A Delsarte–Yudin test of the axes through an eigenspace embedding of the affine polar graph VO⁻(6, 2) as a ground state of 1/r⁶ on ℝP²⁶

N = 64 undirected axes in ℝ²⁷ act as classical particles. Two at an angle θ have the distance r = sin θ. The energy E sums 1/r⁶ over all 2016 pairs, and E₀ is its minimum. The candidate is the axes through the vertices of the affine polar graph VO⁻(6, 2), which is distance-regular with intersection array {27, 16; 1, 12}, projected on the eigenspace −5 of its adjacency matrix and normalized.

Bounds are rounded outwards (lower ones down, upper ones up). Unlike other decimals, differences from a bound (also as percentages) use its printed value.

A vertex has 27, 36 others at graph distances 1, 2. The eigenvalue equation for the inner products t_i at distance i reads 27t₁ = −5, 1 + 10t₁ + 16t₂ = −5t₁, so they are −5/27, 1/9. Their squares sum to 64/27 over all vertices, which confirms the dimension 64/(64/27) = 27. For axes these inner products are squared.

With t = cos²θ, a pair has f(t) = 1/(1 − t)³. The zonal polynomials of ℝP²⁶ are P₁ = (27t − 1)/26, P₂ = (899t² − 174t + 3)/728, P₃ = (2387t³ − 1023t² + 93t − 1)/1456, … Decimals are calculated from unrounded values, and then rounded.
t | partners n | f | P₁ | P₂ | P₃
1/81 | 36 | 531441/512000 | −1/39 | 811/597051 | −109/48361131
25/729 | 27 | 1.110362 | −1/351 | −0.0026234 | 0.00074346
So E/N = ½ Σ n f = 33.67336. The candidate's structure factors S_k = 1 + Σ n P_k are S₁ = 0, S₂ = 0.97807, S₃ = 1.0200, so it's a 1-design. Any configuration's S_k are sums of squares, and for h = Σ c_k P_k,
2E/N = 64c₀ − h(1) + Σ n (f − h) + Σ_(k≥1) c_k S_k.
A bound needs h ≤ f and c₁, c₂, … ≥ 0.

Interpolating f at its own 1/81, 1/81, 25/729, 25/729 gives Newton coefficients 531441/512000, 3.152836, 6.62909, 11.52698, and h = 1.14105 + 4.486615 P₁ + 8.818037 P₂ + 7.031119 P₃. It proves E₀/N ≥ 25.775, and misses the candidate by (c₂S₂ + c₃S₃)/2 ≈ 7.90.

With S₁ = 0 the 63 partners have the mean t = 37/1701, so Jensen's inequality suggests a tangent nearby. At t = 1/46, f = 97336/91125 and f′ = 3.275688, so the tangent is h = 1.11827 + 3.154366 P₁. The slack f − h = (2116/1366875)(t − 1/46)²(4171 − 5612t + 2116t²)/(1 − t)³ is nonnegative on [0, 1). Hence E₀/N ≥ (64c₀ − h(1))/2 ≈ (64 × 1.11827 − 389344/91125)/2, and
33.6483 ≤ E₀/N ≤ 33.6734.

These bounds differ by 0.0251, which is 1.1% of the 2.35 saved over random positions. Of the slack, 41.8% comes from t = 1/81 and 58.2% from t = 25/729. The candidate is not a ground state: numerical descent reaches a verified E/N ≤ 33.6593, which is below the candidate's E/N by 0.0141, or 56% of the gap. So 33.6483 ≤ E₀/N ≤ 33.6593.